LiHe₄¹⁰⁺ as a trigonal bipyramid: a lower bound from the local energy of a combination of Slater functions

An electron moves around these fixed nuclei, with positions (x, y, z) in bohr:
  1: charge 3 at (0.274, 0, 0)
  2: charge 2 at (−0.332, 0.35, 0)
  3: charge 2 at (−0.332, −0.35, 0)
  4: charge 2 at (−0.13, 0, 0.574)
  5: charge 2 at (−0.13, 0, −0.574)
E is the ground-state energy. In atomic units, without the constant repulsion between the nuclei, H = −∇²/2 + V, where V is the sum over the nuclei of −(charge)/(distance from the nucleus). Write Δ for ∇².
A variational calculation with many Gaussians gives E ≈ −17.21 (computed). The task is to prove a lower bound without a basis set.

Terms that are alike share a coefficient, and are written as sums:
  Σ is over all the nuclei
  Σ_A is over nucleus 1
  Σ_B is over nuclei 2 and 3
  Σ_C is over nuclei 4 and 5
  Σ_L is over the pairs (1, 4) and (1, 5), 0.70 apart
  Σ_M is over the pair (2, 3), 0.70 apart
  Σ_N is over the pairs (2, 4), (2, 5), (3, 4) and (3, 5), 0.70 apart
  Σ_T is over the triple (1, 2, 3)
  Σ_U is over the triples (1, 2, 4), (1, 2, 5), (1, 3, 4) and (1, 3, 5)
Inside a sum, a, b and d are the electron's distances from the first, second and third nucleus. So |∇a| = 1 and Δa = 2/a, and c = ∇a·∇b is the cosine of the angle between the directions to the two nuclei. Also r² = x² + y² + z².

For a positive function P, which may have cusps but no kink across a surface, the local energy of φ = P is
  W = Hφ/φ = V − ΔP/(2P).
For any state ψ, integration by parts gives ⟨ψ|H − W|ψ⟩ = ∫|∇ψ − ψ∇φ/φ|²/2 ≥ 0, so E ≥ inf W (Barta's inequality). If P is a linear combination of fixed functions, W ≥ a given bound is one linear constraint on the coefficients for each point, so the best bound comes from linear programs, and needs no integrals. Only a few constraints are active. Adding a multiple of f to P changes W at the rate ((V − W)f − Δf/2)/P. The sum of these rates, weighted by the active constraints' Lagrange multipliers, is the rate at which the best bound starts to change, so it gives the coefficient's sign. The exception is an f that outgrows P far away, as a negative coefficient would then make P negative. Limits are for ε → 0⁺. Where W diverges, the constraint is that its leading coefficient is not negative, and the rates are those of that coefficient. The rates use the printed coefficients. Multipliers and optimized values are only computed. The multipliers add up to 1, apart from those where W diverges, and negligible ones are left out. “Proved” means that P > 0 and W ≥ the bound were verified for all configurations by interval arithmetic on boxes, with 1/r as a coordinate far away, and with each pole bounded through its coefficient. Proved bounds are rounded down, and the gaps and their percentages come from the bounds and E as printed.

Far away, W tends to −k²/2 if P falls off as exp(−kr), so the bound can only approach E if k ≤ √(−2E) ≈ 5.87. Start with equal orbitals on all the nuclei, P = Σ(exp(−5.4a)). At a nucleus, W has a pole with coefficient 5.4/P minus the charge. For one nucleus of each kind:
  nucleus 1: P ≈ 1.091, coefficient 1.950
  nucleus 2: P ≈ 1.091, coefficient 2.950
  nucleus 4: P ≈ 1.070, coefficient 3.047
No pole is negative, and E ≥ −26.5 is proved, which leaves a gap of 9.3 to the computed E. W is lowest at (−0.09, 0, 0), 0.36 from nucleus 1, which is constraint (1).

Each new term comes from a scan of simple ones, with exponents and constants sized from the variational calculation. Every candidate in turn is added, with all the coefficients roughly optimized, and is set aside if that fails or makes them very large. One of the rest is picked by how close its bound comes to the computed E, with a penalty for a long formula. The other candidates shown are sampled afterwards, favouring those that gain, but leaving out any that beat it or nearly tie. Pairs of the candidates shown are tried too, though some may be skipped. A pair is kept only if it looks clearly better than those tried that include the term picked and have no tiny coefficient. The search also tries dropping a term that it added earlier. These tries are reported only when they are adopted.

Round 1. About 140 candidates are tried for a term βf, including these:
  f = Σ_N(ab exp(−5a − 5b)), Δf = Σ_N((2a/b + 2b/a − 10a(2 + c) − 10b(2 + c) + 2c + 50ab(1 + c)) exp(−5a − 5b)).
  f = Σ_M(exp(−5a − 5b)), Δf = Σ_M((−10/a − 10/b + 50 + 50c) exp(−5a − 5b)).
  f = Σ_N(ab exp(−2.7a − 2.7b)), Δf = Σ_N((2a/b + 2b/a − 5.4a(2 + c) − 5.4b(2 + c) + 2c + 14.58ab(1 + c)) exp(−2.7a − 2.7b)). It outgrows P far away, so β ≥ 0.
  f = Σ_N(exp(−7.5a − 7.5b)), Δf = Σ_N((−15/a − 15/b + 112.5(1 + c)) exp(−7.5a − 7.5b)).
  f = Σ_C(exp(−5.4a)/(1 + a)), Δf = Σ_C((−10.8/(a(1 + a)) + 29.16/(1 + a) − 2/(a(1 + a)²) + 10.8/(1 + a)² + 2/(1 + a)³) exp(−5.4a)).
  f = Σ_U(exp(−1.8a − 1.8b − 1.8d)).
With all the coefficients optimized again:
  f | rate at (1) | best β | bound
  Σ_N(ab exp(−5a − 5b)) | 0.14 | 48 | −24.5
  Σ_M(exp(−5a − 5b)) | 0.30 | 3.9 | −26.1
  Σ_N(ab exp(−2.7a − 2.7b)) | 1.2 | 6.7 | −23.2
  Σ_N(exp(−7.5a − 7.5b)) | −0.13 | −5.0 | −25.8
  Σ_C(exp(−5.4a)/(1 + a)) | −0.80 | −0.74 | −25.8
  Σ_U(exp(−1.8a − 1.8b − 1.8d)) | 9.0 | 4.9 | −20.1
Keep Σ_U(exp(−1.8a − 1.8b − 1.8d)), so that P = Σ(exp(−5.4a)) + β Σ_U(exp(−1.8a − 1.8b − 1.8d)).
With β = 4.9, E ≥ −20.1 is proved, which leaves a gap of 2.9.
At the optimum, the active constraints are:
  (1) (−0.53, 0, 0), 0.40 from nuclei 2 and 3: multiplier 0.89
  (2) (0.4, 0, 0), 0.13 from nucleus 1: multiplier 0.11

Round 2. About 140 candidates are tried for a term γf, including these:
  f = Σ_M(exp(−4.32a − 1.08b) + exp(−1.08a − 4.32b)), Δf = Σ_M((−8.64/a − 2.16/b + 1.1664(17 + 8c)) exp(−4.32a − 1.08b) + (−2.16/a − 8.64/b + 1.1664(17 + 8c)) exp(−1.08a − 4.32b)).
  f = Σ_L(a² exp(−5.4b)), Δf = Σ_L((6 − 10.8a²/b + 29.16a² − 21.6ac) exp(−5.4b)). It outgrows P far away, so γ ≥ 0.
  f = x² exp(−5.4√(0.5 + r²))/(0.5 + r²), Δf = (2/(0.5 + r²) − 37.8x²/((0.5 + r²)√(0.5 + r²)) − 14x²/(0.5 + r²)² + 29.16r²x²/(0.5 + r²)² + 27r²x²/((0.5 + r²)²√(0.5 + r²)) + 8r²x²/(0.5 + r²)³) exp(−5.4√(0.5 + r²)).
  f = Σ_N(exp(−2.7a − 2.7b)/(a + b)), Δf = Σ_N((−5.4/(a(a + b)) − 5.4/(b(a + b)) + 14.58(1 + c)/(a + b) − 2/(a(a + b)²) − 2/(b(a + b)²) + 10.8(1 + c)/(a + b)² + 4(1 + c)/(a + b)³) exp(−2.7a − 2.7b)).
  f = Σ_M(exp(−2.7a − 2.7b)), Δf = Σ_M((−5.4/a − 5.4/b + 14.58(1 + c)) exp(−2.7a − 2.7b)).
  f = Σ_L(exp(−5.4a)/(1 + b)), Δf = Σ_L((−10.8/(a(1 + b)) + 29.16/(1 + b) − 2/(b(1 + b)²) + 10.8c/(1 + b)² + 2/(1 + b)³) exp(−5.4a)).
  f = Σ_T((a + b + d) exp(−1.8a − 1.8b − 1.8d)). It outgrows P far away, so on its own it needs γ ≥ 0.
With all the coefficients optimized again:
  f | rates at (1), (2) | weighted sum | best γ | bound
  Σ_M(exp(−4.32a − 1.08b) + exp(−1.08a − 4.32b)) | 1.6, −0.34 | 1.4 | 0.56 | −19.38
  Σ_L(a² exp(−5.4b)) | −0.10, −0.049 | −0.094 | no gain (meaning under about 1% of what is left to gain)
  x² exp(−5.4√(0.5 + r²))/(0.5 + r²) | 0.049, 0.010 | 0.045 | 31 | −18.80
  Σ_N(exp(−2.7a − 2.7b)/(a + b)) | −0.59, −0.56 | −0.59 | −0.62 | −19.70
  Σ_M(exp(−2.7a − 2.7b)) | 1.3, −0.16 | 1.1 | 0.74 | −19.30
  Σ_L(exp(−5.4a)/(1 + b)) | −0.14, 5.0 | 0.43 | 3.1 | −19.78
  Σ_T((a + b + d) exp(−1.8a − 1.8b − 1.8d)) | 0.58, −0.29 | 0.48 | 3.0 | −19.06
Some of their pairs, including the one that looked best, as γf + δg:
  f | g | best γ, δ | bound
  Σ_M(exp(−4.32a − 1.08b) + exp(−1.08a − 4.32b)) | Σ_N(exp(−2.7a − 2.7b)/(a + b)) | 0.65, −0.19 | −19.32
  x² exp(−5.4√(0.5 + r²))/(0.5 + r²) | Σ_L(exp(−5.4a)/(1 + b)) | 61, 1.7 | −18.51
  Σ_L(exp(−5.4a)/(1 + b)) | Σ_T((a + b + d) exp(−1.8a − 1.8b − 1.8d)) | 2.6, 14 | −18.16
  Σ_M(exp(−4.32a − 1.08b) + exp(−1.08a − 4.32b)) | Σ_L(exp(−5.4a)/(1 + b)) | 0.90, 1.8 | −19.18
Keep Σ_L(exp(−5.4a)/(1 + b)) and Σ_T((a + b + d) exp(−1.8a − 1.8b − 1.8d)), so that P = Σ(exp(−5.4a)) + β Σ_U(exp(−1.8a − 1.8b − 1.8d)) + γ Σ_L(exp(−5.4a)/(1 + b)) + δ Σ_T((a + b + d) exp(−1.8a − 1.8b − 1.8d)).
With δ = 14, γ = 3 and β = 4.8, E ≥ −18.18 is proved, which leaves a gap of 0.97.
At the optimum, the active constraints are:
  (1) (0.58, 0, 0), 0.31 from nucleus 1: multiplier 0.6
  (2) (−0.11, 0, 0), 0.38 from nucleus 1: multiplier 0.28
  (3) (−0.25, 0, 0.44), 0.18 from nucleus 4: multiplier 0.12

Round 3. So far k = 5.4. Try other values in P = Σ(exp(−ka)) + β Σ_U(exp(−ka/3 − kb/3 − kd/3)) + γ Σ_L(exp(−ka)/(1 + b)) + δ Σ_T((a + b + d) exp(−ka/3 − kb/3 − kd/3)), with k/3 rounded up to two digits, optimizing the coefficients for each:
  k = 4.2: −19.51
  k = 4.6: set aside (meaning that the optimization failed, or made a coefficient far larger)
  k = 5.1: −18.30
  k = 5.4: −18.16
  k = 5.5: set aside
  k = 5.8: −18.92
So k stays at 5.4.

Round 4. About 140 candidates are tried for a term ηf, including these:
  f = exp(−5.4√(0.5 + r²)), Δf = (29.16r²/(0.5 + r²) + 5.4r²/((0.5 + r²)√(0.5 + r²)) − 16.2/√(0.5 + r²)) exp(−5.4√(0.5 + r²)).
  f = Σ_L(exp(−2.7a − 5.4b)), Δf = Σ_L((−5.4/a − 10.8/b + 7.29(5 + 4c)) exp(−2.7a − 5.4b)).
  f = x exp(−5.4√(0.2 + r²))/(0.2 + r²), Δf = (−27x/((0.2 + r²)√(0.2 + r²)) − 10x/(0.2 + r²)² + 29.16r²x/(0.2 + r²)² + 27r²x/((0.2 + r²)²√(0.2 + r²)) + 8r²x/(0.2 + r²)³) exp(−5.4√(0.2 + r²)).
  f = Σ_L(exp(−5.4a)/(0.5 + b)), Δf = Σ_L((−10.8/(a(0.5 + b)) + 29.16/(0.5 + b) − 2/(b(0.5 + b)²) + 10.8c/(0.5 + b)² + 2/(0.5 + b)³) exp(−5.4a)).
  f = x² exp(−5.4√(0.5 + r²))/(0.5 + r²).
  f = Σ_B(a² exp(−5.4a)), Δf = Σ_B((6 − 32.4a + 29.16a²) exp(−5.4a)). It outgrows P far away, so η ≥ 0.
  f = Σ_L(b exp(−5.4a)), Δf = Σ_L((2/b − 10.8b/a + 29.16b − 10.8c) exp(−5.4a)).
With all the coefficients optimized again:
  f | rates at (1), (2), (3) | weighted sum | best η | bound
  exp(−5.4√(0.5 + r²)) | 0.0070, 0.022, −0.011 | 0.0090 | 20 | −18.04
  Σ_L(exp(−2.7a − 5.4b)) | −0.055, −0.054, 0.21 | −0.023 | no gain
  x exp(−5.4√(0.2 + r²))/(0.2 + r²) | 0.027, −0.42, −0.0013 | −0.10 | no gain
  Σ_L(exp(−5.4a)/(0.5 + b)) | 0.041, −0.31, −0.21 | −0.087 | −3.9 | −17.99
  x² exp(−5.4√(0.5 + r²))/(0.5 + r²) | 0.020, −0.0056, −0.0010 | 0.010 | 74 | −17.88
  Σ_B(a² exp(−5.4a)) | −0.0071, 0.0063, −0.021 | −0.0050 | no gain
  Σ_L(b exp(−5.4a)) | 1.3, −0.33, −0.18 | 0.67 | 0.99 | −17.91
Keep x² exp(−5.4√(0.5 + r²))/(0.5 + r²), so that P = Σ(exp(−5.4a)) + β Σ_U(exp(−1.8a − 1.8b − 1.8d)) + γ Σ_L(exp(−5.4a)/(1 + b)) + δ Σ_T((a + b + d) exp(−1.8a − 1.8b − 1.8d)) + ηx² exp(−5.4√(0.5 + r²))/(0.5 + r²).
With η = 70, δ = 11, γ = 3 and β = 8.8, E ≥ −17.9 is proved, which leaves a gap of 0.69.
At the optimum, the active constraints are:
  (1) (0.28, 0.25, 0), 0.25 from nucleus 1: multiplier 0.54
  (2) (0.14, 0, 0.7), 0.30 from nucleus 4: multiplier 0.3
  (3) (−0.05, 0, 0), 0.32 from nucleus 1: multiplier 0.16

Round 5. About 130 candidates are tried for a term ζf, including these:
  f = Σ_C(a² exp(−5.4a)), Δf = Σ_C((6 − 32.4a + 29.16a²) exp(−5.4a)). It outgrows P far away, so ζ ≥ 0.
  f = Σ_A(exp(−10a)), Δf = Σ_A((100 − 20/a) exp(−10a)).
  f = Σ_M((a + b) exp(−2.7a − 2.7b)), Δf = Σ_M((2/a − 5.4(a + b)/a + 2/b − 5.4(a + b)/b − 10.8(1 + c) + 14.58(1 + c)(a + b)) exp(−2.7a − 2.7b)).
  f = exp(−10√(0.5 + r²)), Δf = (100r²/(0.5 + r²) + 10r²/((0.5 + r²)√(0.5 + r²)) − 30/√(0.5 + r²)) exp(−10√(0.5 + r²)).
  f = Σ_T(exp(−1.8a − 1.8b − 1.8d)).
  f = Σ_C(exp(−5.4a)/(0.5 + a)), Δf = Σ_C((−10.8/(a(0.5 + a)) + 29.16/(0.5 + a) − 2/(a(0.5 + a)²) + 10.8/(0.5 + a)² + 2/(0.5 + a)³) exp(−5.4a)).
With all the coefficients optimized again:
  f | rates at (1), (2), (3) | weighted sum | best ζ | bound
  Σ_C(a² exp(−5.4a)) | −0.017, 0.096, −0.014 | 0.017 | no gain
  Σ_A(exp(−10a)) | −0.33, −0.022, −0.18 | −0.21 | −0.64 | −17.76
  Σ_M((a + b) exp(−2.7a − 2.7b)) | −0.038, −0.018, −0.016 | −0.028 | −2.7 | −17.82
  exp(−10√(0.5 + r²)) | 0.00012, −0.00041, 0.0020 | 0.00026 | 100 | −17.86
  Σ_T(exp(−1.8a − 1.8b − 1.8d)) | −0.0173, −0.0323, 0.123 | 0.00065 | no gain
  Σ_C(exp(−5.4a)/(0.5 + a)) | −0.12, 0.082, −0.24 | −0.079 | no gain
Keep Σ_A(exp(−10a)), so that P = Σ(exp(−5.4a)) + β Σ_U(exp(−1.8a − 1.8b − 1.8d)) + γ Σ_L(exp(−5.4a)/(1 + b)) + δ Σ_T((a + b + d) exp(−1.8a − 1.8b − 1.8d)) + ηx² exp(−5.4√(0.5 + r²))/(0.5 + r²) + ζ Σ_A(exp(−10a)).
With ζ = −0.6, η = 50, δ = 9, γ = 2.7 and β = 8, E ≥ −17.78 is proved, which leaves a gap of 0.57.

In all, P = Σ(exp(−5.4a)) + 8 Σ_U(exp(−1.8a − 1.8b − 1.8d)) + 2.7 Σ_L(exp(−5.4a)/(1 + b)) + 9 Σ_T((a + b + d) exp(−1.8a − 1.8b − 1.8d)) + 50x² exp(−5.4√(0.5 + r²))/(0.5 + r²) − 0.6 Σ_A(exp(−10a))
gives E ≥ −17.78. The gap is 3.3% of the binding energy, −E.